A wire network of eight cells at flux 1/4 per square

· 1 · · · ·
· 2 · · · ·
· 2 · · 3 4
· 2 2 · 5 6
7 2 8 8 8 ·
· · 8 · · ·

Equal digits mark the unit squares of one cell, and thin wires follow the cells' outlines. With f = 1/4 flux quanta per square, bound the lowest eigenvalue λ of (−i d/ds − a)², where a is the vector potential along a wire and junctions are Kirchhoff. In a superconductor, λ sets the Little–Parks shift of Tc.

Bounds are rounded outwards (lower ones down, upper ones up). Percentages come from the printed bounds.

From the picture's lower left corner, the junctions are at A(1, 5), B(2, 5), C(5, 4), D(4, 3), E(5, 3), F(6, 3), G(1, 2), H(3, 2), I(4, 2), J(5, 2), K(1, 1), L(2, 1). A ring of length P whose flux is δ from an integer costs at least (2πδ/P)². Share out each wire's kinetic energy among rings:

cells enclosed | wires | P | flux | level | share | share×level ≥
1 | AB AB′ | 4 | 1/4 | π²/64 | 1/2 | 0.0771
7 | GK GK′ | 4 | 1/4 | π²/64 | 1/2 | 0.0771
2, 7 | AB AG BH GK′ HL KL | 14 | 3/2 | π²/196 | 1/2 | 0.0251
3, 4 | CD CF DE EF | 6 | 1/2 | π²/36 | 1/2 | 0.1370
3, 5 | CD CE DI EJ IJ | 6 | 1/2 | π²/36 | 1/2 | 0.1370
4, 6 | CE CF EJ FJ | 6 | 1/2 | π²/36 | 1/2 | 0.1370
1, 2, 8 | AB′ AG BH GK HI IJ JL KL | 20 | 5/2 | π²/400 | 1/2 | 0.0123
5, 6, 8 | DE DI EF FJ HI HL JL | 14 | 3/2 | π²/196 | 1/2 | 0.0251

No wire's shares may exceed 1 in all, and each wire collects share×level from every ring through it. The phase θ is for later.

wire | cells beside it | ℓ | θ = 2πf∫x dy | share used | cost per probability
AB | 1, 2 | 1 | 0 | 1 | 0.0771 + 0.0251 = 0.1022
AB′ | 1 | 3 | −π/2 | 1 | 0.0771 + 0.0123 = 0.0894
AG | 2 | 3 | −3π/2 | 1 | 0.0251 + 0.0123 = 0.0374
BH | 2 | 4 | −7π/2 | 1 | 0.0251 + 0.0123 = 0.0374
CD | 3 | 2 | −2π | 1 | 0.1370 + 0.1370 = 0.2740
CE | 3, 4 | 1 | −5π/2 | 1 | 0.1370 + 0.1370 = 0.2740
CF | 4 | 2 | −3π | 1 | 0.1370 + 0.1370 = 0.2740
DE | 3, 5 | 1 | 0 | 1 | 0.1370 + 0.0251 = 0.1621
DI | 5 | 1 | −2π | 1 | 0.1370 + 0.0251 = 0.1621
EF | 4, 6 | 1 | 0 | 1 | 0.1370 + 0.0251 = 0.1621
EJ | 5, 6 | 1 | −5π/2 | 1 | 0.1370 + 0.1370 = 0.2740
FJ | 6 | 2 | −3π | 1 | 0.1370 + 0.0251 = 0.1621
GK | 2, 7 | 1 | −π/2 | 1 | 0.0771 + 0.0123 = 0.0894
GK′ | 7 | 3 | 0 | 1 | 0.0771 + 0.0251 = 0.1022
HI | 8 | 1 | 0 | 1 | 0.0123 + 0.0251 = 0.0374
HL | 2, 8 | 2 | −π | 1 | 0.0251 + 0.0251 = 0.0502
IJ | 5, 8 | 1 | 0 | 1 | 0.1370 + 0.0123 = 0.1493
JL | 8 | 6 | −3π | 1 | 0.0123 + 0.0251 = 0.0374
KL | 2 | 1 | 0 | 1 | 0.0251 + 0.0123 = 0.0374

The cheapest wire bounds the whole, so λ ≥ 0.0374, set by AG, BH, HI, JL and KL. From above, London's trial state has constant modulus. If its phase winds (0, 1, 0, 0, 0, 0, 0, 1) times around the cells, its loop currents 2πj obey Kirchhoff's equations, with lengths as resistances and winding − flux as the source:

4j₁ − j₂ = −1/4
−j₁ + 12j₂ − j₇ − 2j₈ = 1 − 5/4
4j₃ − j₄ − j₅ = −1/4
−j₃ + 4j₄ − j₆ = −1/4
−j₃ + 4j₅ − j₆ − j₈ = −1/4
−j₄ − j₅ + 4j₆ = −1/4
−j₂ + 4j₇ = −1/4
−2j₂ − j₅ + 10j₈ = 1 − 1

Thus j ≈ (−0.0715, −0.0361, −0.1267, −0.1258, −0.1309, −0.1267, −0.0715, −0.0203), and Σj×(right side) ≈ 0.1723. Times 4π², over the total length 37, this gives λ ≤ 0.1839. The windings (0, 2, 0, 0, 0, 0, 0, 1) give the next-lowest value, 0.2030.

Solving on each wire gives an exact count. The levels below k² number Σ⌊kℓ/π⌋ plus the negative pivots of the Hermitian matrix with diagonal Σ cot kℓ and off-diagonals −Σexp(iθ)/sin kℓ.

Here every kℓ is below π, so only the pivots count.

k | pivots, A to L | count
0.2994 | 4.83, 1.71, 6.17, 7.43, 9.42, 4.45, 3.96, 4.33, 5.21, 3.90, 3.84, 0.0017 | 0
0.2995 | 4.83, 1.71, 6.17, 7.43, 9.42, 4.45, 3.95, 4.33, 5.21, 3.90, 3.83, −0.0015 | 1

The count gives 0.089640 ≤ λ ≤ 0.089701. The rings reach 42% of that upper bound, and London's exceeds it by 105%.

The three methods at this and other fields:

flux f | rings' bound, best shares | λ | London's bound | windings
1/20 | 0.0134 | 0.0220 to 0.0221 | 0.0222 | (0, 0, 0, 0, 0, 0, 0, 0)
1/10 | 0.0255 | 0.0502 to 0.0503 | 0.0613 | (0, 1, 0, 0, 0, 0, 0, 0)
1/5 | 0.0172 | 0.0590 to 0.0591 | 0.109 | (0, 1, 0, 0, 0, 0, 0, 1)
1/4 | 0.0375 | 0.089640 to 0.089701 | 0.184 | (0, 1, 0, 0, 0, 0, 0, 1)
3/10 | 0.0402 | 0.107 to 0.108 | 0.243 | (0, 2, 0, 0, 1, 0, 0, 1)
2/5 | 0.0279 | 0.129 to 0.130 | 0.301 | (0, 2, 1, 0, 0, 1, 0, 2)
1/2 | 0.0487 | 0.116 to 0.117 | 0.318 | (0, 3, 1, 0, 0, 1, 0, 2)